The Ising ferromagnet in a field on the close-packed triangular bilayer, from its Lee–Yang zeros

The infinite close-packed triangular bilayer has sites A and B in each cell (r₁,r₂). The bonds are A–A(1,0), A–A(0,1), A–A(1,−1), A–B, A–B(−1,0), A–B(0,−1), B–B(1,0), B–B(0,1), B–B(1,−1) and their translates, where a bare letter means cell 0. Relative to all spins up, each bond of unlike spins has weight u = e^(−2βJ) = 3/4, and each down spin z = e^(−2βh) = 1/2. Bound p = lim (ln Z)/N per site.

Bounds are rounded outwards (lower ones down, upper ones up), and the table's gaps come from the printed numbers.

By Lee and Yang all zeros lie at z = e^(iθ), so p is the mean of g(x) = ½ ln(1/4 + (1/2)x) over x = 2 − 2cos θ in [0, 4], and g's derivatives alternate in sign. The cluster expansion p = Σ bₖzᵏ gives cₖ = ⟨cos kθ⟩ = −k bₖ, and then ⟨x⟩ = 2 − 2c₁, ⟨x²⟩ = 6 − 8c₁ + 2c₂, and so on.

A cell has two sites of coordination 9, nine bonds, ten triangles and 33 four-rings. Expanding the density of down spins on Weitz's tree of self-avoiding walks gives:
b₁ = u⁹, so c₁ ≈ −0.07508
b₂ = (9/2)u¹⁶ − 5u¹⁸, so c₂ ≈ −0.03383
b₃ = 5u²¹ + 21u²³ − 66u²⁵ + (121/3)u²⁷, so c₃ ≈ −0.02218
b₄ = u²⁴ + 12u²⁶ + (93/2)u²⁸ + 16u³⁰ − (2433/4)u³² + 930u³⁴ − (795/2)u³⁶, so c₄ ≈ −0.01685
b₅ = 12u²⁹ + 33u³¹ + 122u³³ + 105u³⁵ − 1011u³⁷ − 3556u³⁹ + 13194u⁴¹ − 13278u⁴³ + (21896/5)u⁴⁵, so c₅ ≈ −0.01384
b₆ = (1/2)u³⁰ + (21/2)u³² + 45u³⁴ + 176u³⁶ + (345/2)u³⁸ + 384u⁴⁰ − (4965/2)u⁴² − 11484u⁴⁴ − 504u⁴⁶ + 129849u⁴⁸ − (514107/2)u⁵⁰ + 192690u⁵² − (155411/3)u⁵⁴, so c₆ ≈ −0.01197

For k = 0, 1, …, the moments mₖ = ⟨xᵏ⟩ begin 1, 281827/131072, then about 6.53302, 21.8910, 76.8364, 277.104. The means of (4 − x)xᵏ begin 242461/131072, then about 2.06765, 4.24112, 10.7276, 30.2414. These means, and the rules and series below, use the unrounded cₖ.

A Gauss, Radau or Lobatto rule replaces the spectrum by a few weighted nodes with the same moments up to order K, fixing none, one or both ends of x's range as nodes. The others are the roots of a polynomial that is orthogonal under the weight which vanishes at those ends. The rule integrates a Hermite interpolant of g, whose remainder has one sign, so rules with a node at 0 give lower bounds and the others upper bounds.
K = 1: Lobatto gives 0.4625 g(0) + 0.5375 g(4) ≈ −0.321 + 0.218, so p ≥ −0.103.
   Gauss gives g(2.150), so p ≤ 0.141.
K = 2: Radau gives 0.2923 g(0) + 0.7077 g(3.038) ≈ −0.203 + 0.202, so p ≥ −0.001.
   Radau gives 0.64180 g(1.1178) + 0.3582 g(4) ≈ −0.0681 + 0.1452, so p ≤ 0.078.
K = 3: Lobatto gives 0.2104 g(0) + 0.5173 g(2.051) + 0.2723 g(4) ≈ −0.146 + 0.063 + 0.110, so p ≥ 0.027.
   Gauss, from the roots of x² − 4.107x + 2.298, gives 0.4651 g(0.6683) + 0.5349 g(3.439) ≈ −0.1250 + 0.1813, so p ≤ 0.057.
K = 4: Radau, from the roots of x² − 5.0575x + 5.1855, gives 0.162777 g(0) + 0.403587 g(1.4292) + 0.433636 g(3.6283) ≈ −0.113 − 0.007 + 0.157, so p ≥ 0.037.
   Radau, from the roots of x² − 3.10210x + 1.17467, gives 0.36142 g(0.44151) + 0.4209 g(2.661) + 0.2177 g(4) ≈ −0.1362 + 0.0963 + 0.0883, so p ≤ 0.049.

Gaps are relative to the last row's midpoint, p ≈ 0.0431.
K | p ≥ | p ≤ | gap/p
5 | 0.0406 | 0.0454 | 11%
6 | 0.0420 | 0.0441 | 4.9%
These rules and 6 exact moments took 1 s. Up to K = 2 the lower rules don't beat the trivial p ≥ 0. The cluster expansion begins with about 0.03754 + 0.004228 + 0.0009241 + 0.0002632 ≈ 0.04296. Over a range of z, until the bounds grow wide, K = 6 gives:
z | p ≥ | p ≤
1/10 | 0.007685 | 0.007686
1/4 | 0.019955 | 0.019972
1/2 | 0.0420 | 0.0441

The magnetization is M = ⟨(3/4)/(1/4 + (1/2)x)⟩. That function's derivatives have the opposite signs, so the K = 6 rules swap sides and give 0.885 ≤ M ≤ 0.914. Using only |cₖ| ≤ 1 beyond order 6 would leave a gap of 0.0040 in p, 1.9 times the one in the row K = 6.